Extended Bose–Hubbard model on the simple cubic lattice at fixed chemical potential: moment bootstrap

Each site of the infinite simple cubic lattice holds any number of bosons, n = b†b. A site has 6 neighbours.
H = −Σ_⟨ij⟩ (b_i†b_j + h.c.) + (3/2) Σ_⟨ij⟩ n_i n_j + 5 Σ n_i(n_i − 1) − 18 Σ n_i.
Bound e, the lowest energy per site over all particle numbers.

Bounds and proved ranges are rounded outwards (lower ends down, upper ends up). Gaps come from the rounded bounds.

For a first lower bound, dropping (b_i − b_j)†(b_i − b_j) ≥ 0 and n_i n_j ≥ 0 from every bond leaves 5n(n − 1) − 24n on each site. For n = 0, 1, 2, … this convex function starts 0, −24, −38, −42, −36, −20, so e ≥ −42.

Trial states give the upper bounds −17.84 from a mean-field product with ⟨n⟩ = 1.42 and |⟨b⟩| = 1.09; −17.97 from a product of clusters of 4 sites.

The bootstrap works with the moments of a large periodic lattice's ground state, which stays a ground state when averaged over the space group, complex conjugation and the global phase. Let 1 be a neighbour of site 0, and average over the choices. Then
e = −18⟨n⟩ + 5⟨b†²b²⟩ − 6⟨b₀†b₁⟩ + (9/2)⟨n₀n₁⟩.
Minimizing this under constraints that the ground state obeys gives a lower bound. For any operators O, the matrix ⟨O†O′⟩ is positive (positivity), and ⟨[H, O]⟩ = 0 (stationarity). As no O can lower the energy, the matrix G(O, O′) = ½⟨O†[H, O′] + O′†[H, O]⟩ is positive too (stability). For example,
G(b, b) = 18⟨n⟩ − 10⟨b†²b²⟩ + 6⟨b₀†b₁⟩ − 9⟨n₀n₁⟩
G(b†, b†) = −18 + 11⟨n⟩ + 10⟨b†²b²⟩ − 6⟨b₀†b₁⟩ + 9⟨n₀n₁⟩
G(n, n) = 6⟨b₀†b₁⟩
G(b², b²) = 26⟨b†²b²⟩ − 20⟨b†³b³⟩ + 12⟨b₀†²b₀b₁⟩ − 18⟨b₀†²b₁†b₀²b₁⟩
G(b†b², b†b²) = 8⟨b†²b²⟩ − 12⟨b†³b³⟩ − 10⟨b†⁴b⁴⟩ + 12⟨b₀†²b₀b₁⟩ − 9⟨b₀†²b₁†b₀²b₁⟩ + 6⟨b₀†³b₀²b₁⟩ − 9⟨b₀†³b₁†b₀³b₁⟩
G(b†², b†²) = −52 + 52⟨n⟩ + 94⟨b†²b²⟩ + 20⟨b†³b³⟩ − 24⟨b₀†b₁⟩ + 72⟨n₀n₁⟩ − 12⟨b₀†²b₀b₁⟩ + 18⟨b₀†²b₁†b₀²b₁⟩
G(b, b†b²) = 8⟨b†²b²⟩ − 10⟨b†³b³⟩ + 6⟨b₀†²b₀b₁⟩ − 9⟨b₀†²b₁†b₀²b₁⟩

The first rung is positivity for the operators 1, b₀², b₀³, and b, b† and n on site 0 and its 6 neighbours. Later rungs add stationarity and stability, which grow with the moments in use, and these groups of operators with their adjoints (not counting any that the first rung has):
hops (12 operators): b_i†b_j, n_j on bonds at site 0
far (36 operators): b within two steps
cubics (62 operators): b_i, n_i b_i, n_i b_j, b_i†b_j² on the hops' bonds
pairs (25 operators): b_i², b_i b_j there
quartics (37 operators): b_i†²b_i², b_i†²b_i b_j, n_i n_j there
integers: ⟨O†(n₀ − m)(n₀ − m − 1)O′⟩ is positive, for m = 0…3 and O of degree 2 or less
Each dual certificate is checked in interval arithmetic. Its residual is controlled by a priori bounds ⟨b†ᵏbᵏ⟩ ≤ 3.4, 8.2, 17, 28, … for k = 1, 2, …, which follow from G(bᵏ, bᵏ) ≥ 0.

Each row keeps the earlier constraints. Where there was a choice, the first column shows the gap that each candidate would leave, and the best was taken. Gaps to −17.97 are relative to the size of the best trial state's hopping energy, which is 7.22.
gap if added | added | moments | largest matrix | e ≥ | gap | seconds (other candidates excluded)
– | first rung | 9 | 8 | −22.14 | 58% | 0.03
– | stationarity and stability | 23 | 8 | −22.14 | 58% | 0.04
hops 16%, far 58%, cubics 38%, pairs 58%, quartics 56%, integers 56% | hops | 77 | 20 | −19.12 | 16% | 0.09
far 16%, cubics 12%, pairs 13%, quartics 11%, integers 16% | quartics | 175 | 57 | −18.80 | 11% | 0.4
far 11%, cubics 10%, pairs 11%, integers 11% | cubics | 511 | 57 | −18.70 | 10% | 2
far 8.3%, pairs 10%, integers 10% | far | 774 | 57 | −18.57 | 8.3% | 6
pairs 8.3%, integers 8.3% | pairs | 774 | 57 | −18.57 | 8.3% | 5
– | integers | 774 | 57 | −18.56 | 8.2% | 5
The last rung has 43 stationarity equations. Its gap is 14% without hops, 13% without stability, 11% without cubics, 11% without quartics, 10% without far, 8.4% without stationarity, 8.3% without pairs and 8.3% without integers.

Some optimal moments of the first and last rungs follow. They are uncertified, and quantities at an optimum use their unrounded values. Extremizing a moment on the last rung, with the energy held below the best trial state's, proves a range for it. A dash marks a first-rung moment that isn't in e, or a range that wasn't calculated.
moment | first rung | last rung | proved range
⟨n⟩ | 1.53 | 1.44 | 1.32 to 1.53
⟨b†²b²⟩ | 0.80 | 1.21 | 0.90 to 1.63
⟨b₀†b₁⟩ | 1.53 | 1.24 | 0.96 to 1.32
⟨n₀n₁⟩ | 2.330 | 1.939 | –
⟨b†³b³⟩ | – | 0.529 | –
At the last optimum, G(b, b†b²)² ≤ G(b, b) G(b†b², b†b²) reads 0.883² ≤ 3.80 × 3.89. The density is strictly between 1 and 2, which excludes a Mott insulator of integer filling. In all, −18.56 ≤ e ≤ −17.97. Fitted to the last rung's moments, the operator A ≈ b₀ + 0.18n₀b₀ − 0.38 Σ_j b_j + 0.081n₀ Σ_j b_j + 0.066 Σ_j n_j b_j has ⟨A†A⟩ = 0.013 before rounding, against 1.4 for its first term alone, so its square is a nearly tight constraint.

With stationarity, stability, hops, quartics and cubics added, at other chemical potentials:
coefficient of Σ n | e ≥ | trial state's e | ⟨n⟩
−13 | −12.18 | −11.52 | 1.01 to 1.28
−31/2 | −15.27 | −14.57 | 1.15 to 1.41
−41/2 | −22.46 | −21.70 | 1.42 to 1.68
−23 | −26.56 | −25.76 | 1.56 to 1.81